H₄³⁺ as an irregular cluster: a lower bound from the local energy of a combination of Slater functions

An electron moves around these fixed nuclei, with positions (x, y, z) in bohr:
  1: charge 1 at (−1, −1.4, 0.2)
  2: charge 1 at (0.3, 1.3, 0.2)
  3: charge 1 at (2.6, −0.3, −0.2)
  4: charge 1 at (−1.9, 0.5, −0.3)
E is the ground-state energy. In atomic units, without the constant repulsion between the nuclei, H = −∇²/2 + V, where V is the sum over the nuclei of −(charge)/(distance from the nucleus). Write Δ for ∇².
A variational calculation with many Gaussians gives E ≈ −1.7856 (computed). The task is to prove a lower bound without a basis set.

Terms that are alike share a coefficient, and are written as sums:
  Σ is over all the nuclei
  Σ_B is over nucleus 2
  Σ_C is over nucleus 3
  Σ_D is over nucleus 4
  Σ_K is over the pair (1, 4), 2.2 apart
  Σ_L is over the pair (2, 4), 2.4 apart
  Σ_M is over the pair (2, 3), 2.8 apart
  Σ_N is over the pair (1, 2), 3.0 apart
  Σ_O is over the pair (1, 3), 3.8 apart
  Σ_T is over the triple (1, 2, 4)
Inside a sum, a, b and d are the electron's distances from the first, second and third nucleus. So |∇a| = 1 and Δa = 2/a, and c = ∇a·∇b is the cosine of the angle between the directions to the two nuclei. Also r² = x² + y² + z².

For a positive function P, which may have cusps but no kink across a surface, the local energy of φ = P is
  W = Hφ/φ = V − ΔP/(2P).
For any state ψ, integration by parts gives ⟨ψ|H − W|ψ⟩ = ∫|∇ψ − ψ∇φ/φ|²/2 ≥ 0, so E ≥ inf W (Barta's inequality). If P is a linear combination of fixed functions, W ≥ a given bound is one linear constraint on the coefficients for each point, so the best bound comes from linear programs, and needs no integrals. Only a few constraints are active. Adding a multiple of f to P changes W at the rate ((V − W)f − Δf/2)/P. The sum of these rates, weighted by the active constraints' Lagrange multipliers, is the rate at which the best bound starts to change, so it gives the coefficient's sign. The exception is an f that outgrows P far away, as a negative coefficient would then make P negative. Limits are for ε → 0⁺. Where W diverges, the constraint is that its leading coefficient is not negative, and the rates are those of that coefficient. The rates use the printed coefficients. Multipliers and optimized values are only computed. The multipliers add up to 1, apart from those where W diverges, and negligible ones are left out. “Proved” means that P > 0 and W ≥ the bound were verified for all configurations by interval arithmetic on boxes, with 1/r as a coordinate far away, and with each pole bounded through its coefficient. Proved bounds are rounded down, and the gaps and their percentages come from the bounds and E as printed.

Far away, W tends to −k²/2 if P falls off as exp(−kr), so the bound can only approach E if k ≤ √(−2E) ≈ 1.89. Start with equal orbitals on all the nuclei, P = Σ(exp(−1.6a)). At a nucleus, W has a pole with coefficient 1.6/P minus the charge. For one nucleus of each kind:
  nucleus 1: P ≈ 1.042, coefficient 0.536
  nucleus 2: P ≈ 1.041, coefficient 0.537
  nucleus 3: P ≈ 1.014, coefficient 0.578
  nucleus 4: P ≈ 1.054, coefficient 0.518
No pole is negative, and E ≥ −2.54 is proved, which leaves a gap of 0.75 to the computed E. W is lowest at (−0.6, 0.1, 0), 1.4 from nucleus 4, which is constraint (1).

Each new term comes from a scan of simple ones, with exponents and constants sized from the variational calculation. Every candidate in turn is added, with all the coefficients roughly optimized, and is set aside if that fails or makes them very large. One of the rest is picked by how close its bound comes to the computed E, with a penalty for a long formula. The other candidates shown are sampled afterwards, favouring those that gain, but leaving out any that beat it or nearly tie. Pairs of the candidates shown are tried too, though some may be skipped. A pair is kept only if it looks clearly better than those tried that include the term picked and have no tiny coefficient. These tries are reported only when they are adopted.

Round 1. About 190 candidates are tried for a term βf, including these:
  f = Σ_B(exp(−3a)), Δf = Σ_B((9 − 6/a) exp(−3a)).
  f = Σ_M(a exp(−1.6b)), Δf = Σ_M((2/a − 3.2a/b + 2.56a − 3.2c) exp(−1.6b)). It outgrows P far away, so β ≥ 0.
  f = Σ_L((a + b) exp(−0.8a − 0.8b)), Δf = Σ_L((2/a − 1.6(a + b)/a + 2/b − 1.6(a + b)/b − 3.2(1 + c) + 1.28(1 + c)(a + b)) exp(−0.8a − 0.8b)). It outgrows P far away, so β ≥ 0.
  f = Σ_K((b − a) exp(−1.6b)), Δf = Σ_K((−2/a + 2/b − 6.4 + 3.2a/b − 2.56a + 2.56b + 3.2c) exp(−1.6b)).
  f = Σ_O(exp(−0.8a − 0.8b)/(a + b)), Δf = Σ_O((−1.6/(a(a + b)) − 1.6/(b(a + b)) + 1.28(1 + c)/(a + b) − 2/(a(a + b)²) − 2/(b(a + b)²) + 3.2(1 + c)/(a + b)² + 4(1 + c)/(a + b)³) exp(−0.8a − 0.8b)).
  f = Σ_T((a + b + d) exp(−0.54a − 0.54b − 0.54d)).
With all the coefficients optimized again:
  f | rate at (1) | best β | bound
  Σ_B(exp(−3a)) | −0.087 | −0.28 | −2.51
  Σ_M(a exp(−1.6b)) | −0.015 | no gain (meaning under about 1% of what is left to gain)
  Σ_L((a + b) exp(−0.8a − 0.8b)) | 0.78 | 1.5 | −2.27
  Σ_K((b − a) exp(−1.6b)) | 0.61 | 0.24 | −2.44
  Σ_O(exp(−0.8a − 0.8b)/(a + b)) | 0.0041 | 14 | −2.52
  Σ_T((a + b + d) exp(−0.54a − 0.54b − 0.54d)) | 1.2 | 1.8 | −2.13
Keep Σ_T((a + b + d) exp(−0.54a − 0.54b − 0.54d)), so that P = Σ(exp(−1.6a)) + β Σ_T((a + b + d) exp(−0.54a − 0.54b − 0.54d)).
With β = 1.8, E ≥ −2.13 is proved, which leaves a gap of 0.34.
At the optimum, the active constraints are:
  (1) (1.5, 0.3, 0), 1.3 from nucleus 3: multiplier 0.94
  (2) (−1.6, 0.4, −0.2), 0.33 from nucleus 4: multiplier 0.06

Round 2. About 190 candidates are tried for a term γf, including these:
  f = Σ_O(exp(−1.28a − 0.32b)), Δf = Σ_O((−2.56/a − 0.64/b + 0.1024(17 + 8c)) exp(−1.28a − 0.32b)).
  f = Σ_D(exp(−1.6a)), Δf = Σ_D((2.56 − 3.2/a) exp(−1.6a)).
  f = Σ_M((a − b) exp(−1.6a)), Δf = Σ_M((2/a − 2/b − 6.4 + 3.2b/a + 2.56a − 2.56b + 3.2c) exp(−1.6a)).
  f = x² exp(−3√(5 + r²)), Δf = (2 + 9r²x²/(5 + r²) + 3r²x²/((5 + r²)√(5 + r²)) − 21x²/√(5 + r²)) exp(−3√(5 + r²)).
  f = Σ_K((a − b)² exp(−0.8a − 0.8b)), Δf = Σ_K((4(a − b)/a − 1.6(a − b)²/a − 4(a − b)/b − 1.6(a − b)²/b + 4(1 − c) + 1.28(1 + c)(a − b)²) exp(−0.8a − 0.8b)).
  f = Σ_C(exp(−3a)), Δf = Σ_C((9 − 6/a) exp(−3a)).
With all the coefficients optimized again:
  f | rates at (1), (2) | weighted sum | best γ | bound
  Σ_O(exp(−1.28a − 0.32b)) | 0.00247, −0.0373 | 0.000084 | no gain
  Σ_D(exp(−1.6a)) | −0.0074, 0.60 | 0.029 | 0.27 | −2.12
  Σ_M((a − b) exp(−1.6a)) | 0.64, 0.13 | 0.61 | 0.11 | −2.07
  x² exp(−3√(5 + r²)) | 0.0031, −0.00023 | 0.0029 | 37 | −2.05
  Σ_K((a − b)² exp(−0.8a − 0.8b)) | −0.0068, 0.70 | 0.036 | 0.28 | −2.12
  Σ_C(exp(−3a)) | −0.11, −0.000012 | −0.10 | −0.27 | −2.10
Keep x² exp(−3√(5 + r²)), so that P = Σ(exp(−1.6a)) + β Σ_T((a + b + d) exp(−0.54a − 0.54b − 0.54d)) + γx² exp(−3√(5 + r²)).
With γ = 40 and β = 1.3, E ≥ −2.06 is proved, which leaves a gap of 0.27.
At the optimum, the active constraints are:
  (1) (−1.42, 0.2, −0.14), 0.59 from nucleus 4: multiplier 0.65
  (2) (−0.1, 0.6, 0), 0.83 from nucleus 2: multiplier 0.35

Round 3. So far k = 1.6. Try other values in P = Σ(exp(−ka)) + β Σ_T((a + b + d) exp(−ka/3 − kb/3 − kd/3)) + γx² exp(−3√(5 + r²)), with k/3 rounded up to two digits, optimizing the coefficients for each:
  k = 1.3: −2.165
  k = 1.5: −2.099
  k = 1.6: −2.048
  k = 1.7: −2.030
  k = 1.8: −2.060
Keep k = 1.7, so that P = Σ(exp(−1.7a)) + β Σ_T((a + b + d) exp(−0.57a − 0.57b − 0.57d)) + γx² exp(−3√(5 + r²)).
With γ = 80 and β = 2, E ≥ −2.04 is proved, which leaves a gap of 0.25.

So far, P = Σ(exp(−1.7a)) + 2 Σ_T((a + b + d) exp(−0.57a − 0.57b − 0.57d)) + 80x² exp(−3√(5 + r²))
gives E ≥ −2.04. The gap is 14% of the binding energy, −E.

The search went further. Those steps are left out, as each gained little or was not proved, but they did lead to a better bound. The best one proved is E ≥ −1.975, which leaves a gap of 0.19, and comes from
  P = Σ(exp(−1.7a)) + 1.55 Σ_T((a + b + d) exp(−0.57a − 0.57b − 0.57d)) + 120x² exp(−3√(5 + r²)) + 0.12 Σ_N((b − a) exp(−1.7b)) − 6x² exp(−3√(2 + r²)).